Is there a gap in a four-state chain with the moves 02 ↔ 11, 03 ↔ 12 ↔ 30 and 13 ↔ 31?

Each site of an infinite chain has the states |0⟩, |1⟩, |2⟩, |3⟩, and H = Σhᵢ, where hᵢ acts on 2 consecutive sites as P₁ + P₂ + P₃ + (1/2)P₄, with orthogonal projectors on
P₁: 3|02⟩ − 2|11⟩
P₂: |03⟩ + 2|12⟩ + |30⟩
P₃: 3|13⟩ + 2|31⟩
P₄: the span of |00⟩, |01⟩, |33⟩
Bound Δ, the infimum of the positive spectrum over all finite defects and domain walls between zero-energy states.

All bounds are rounded outwards (lower ones down, upper ones up). The percentage width comes from the printed bounds, as does the percentage after “at least”, which is rounded down.

The moves conserve the count N(1) + 2N(2) + 3N(3). Up to period 3, the repeating patterns on which no term acts are 2, 23 and 223.

Upper bounds. H maps a finite defect in such patterns only to other shapes and positions of it, and any positive level among these is at least Δ. A search of hundreds of defects for low levels gave these examples:
- …222 33 222… cannot move. On it H = 1/2.
- …222 01 3232… reaches more than 1000 shapes. Keeping 3, 10, 40, 200, 1000 of them, always adding the narrowest neighbour (widths up to 3, 4, 6, 8, 10), and minimizing ⟨H²⟩/⟨H⟩, which ignores zero modes, gives Δ ≤ 0.834, 0.452, 0.045022, 0.044993, 0.044992.

On 3 sites, h₁+h₂ splits the strings on which it acts into connected classes. Those with the lowest nonzero levels are:
003 012 030 120 300: [[4,2,1,0,0], [2,7,2,0,0], [1,2,2,2,1], [0,0,2,4,2], [0,0,1,2,4]]/6, characteristic polynomial (2x − 1)(36x⁴ − 108x³ + 98x² − 26x + 1), eigenvalues 0.0461, 0.370, 1/2, 1.09, …
013 031 121 301: [[93,36,0,0], [36,37,26,13], [0,26,52,26], [0,13,26,52]]/78, characteristic polynomial 312x⁴ − 936x³ + 864x² − 251x + 16, eigenvalues 0.0879, 0.372, 1.06, 1.48
023 032 113 122 131 302 311: [[54,0,−36,0,0,0,0], [0,13,0,26,0,13,0], [−36,0,78,0,36,0,0], [0,26,0,52,0,26,0], [0,0,36,0,78,0,36], [0,13,0,26,0,67,−36], [0,0,0,0,36,−36,48]]/78, eigenvalues 0 (×2), 0.295, 0.626, 1, 1.37, …
033 123 132 303 312 330: [[52,26,0,13,0,0], [26,52,0,26,0,0], [0,0,54,0,36,0], [13,26,0,26,26,13], [0,0,36,26,76,26], [0,0,0,13,26,52]]/78, characteristic polynomial x(234x⁵ − 936x⁴ + 1369x³ − 905x² + 269x − 29), eigenvalues 0, 0.273, 0.379, 0.699, 1.12, …
133 313 331: [[31,12,0], [12,26,12], [0,12,21]]/26, characteristic polynomial (x − 1)(676x² − 1352x + 363), eigenvalues (26 − √313)/26, 1, (26 + √313)/26

Lower bounds. Let εₘ be the least nonzero level of m consecutive terms with open ends. Terms more than 1 apart commute, so their products are ≥ 0, and ‖h‖ ≤ 1. Squaring the block and adding its translates, as Knabe did, then gives Δ ≥ (mεₘ − 1)/(m − 1), which no length below makes positive. More flexibly, a semidefinite program makes Σᵢⱼhᵢhⱼ/(m − |i − j|) − γΣhᵢ/m + Y⊗1 − 1⊗Y ≥ 0 on the block, where Y acts on the excited states of m − 1 terms, within each class of strings that they connect. Over all translates Y cancels and only distant products are missing, so H² ≥ γH and Δ ≥ γ.
m | largest matrix | εₘ ≥ | in the class of | unknowns in Y | γ | seconds
2 | 7 | 0.0460 | 003 | 6 | fails (≈ −0.40) | 0.03
3 | 16 | 0.0361 | 0033 | 87 | fails (≈ −0.012) | 0.1
4 | 46 | 0.0361 | 20033 | 892 | 0.0402 | 1
5 | 121 | 0.0361 | 220033 | 8756 | 0.044975 | 85

What mattered at m = 4. Each version of that inequality is limited by a worst block state (uncertified), whose products at distance 0, 1, … add up to about the best γ, in units of its energy. With Y = 0 it has ≈0, 1, 63, 36% of its energy on successive terms, whereas Y forces equal shares.
version | % of its energy in the leading parts of h | products by distance | γ
Y = 0 | P₄: 59, P₂: 40, P₁: 1, the rest: <1 | 0.705, −0.882, 0.003, ≈0 | none
no products beyond distance 1 | P₃: 74, P₁: 24, P₂: 1, P₄: 1 | 0.997, −1.091 | none
full | P₄: 64, P₂: 26, P₃: 10, the rest: <1 | 0.6795, −0.6790, 0.0393, 0.0004 | 0.0402

So 0.044975 ≤ Δ ≤ 0.044992, a width of 0.038% of the upper bound. The level ε₅ ≤ 0.0362, with ≈0, ≈0, 3, 68, 29% of its energy on successive terms (averaged over its degenerate states), lies at least 19% below Δ: the ends put it inside the bulk gap.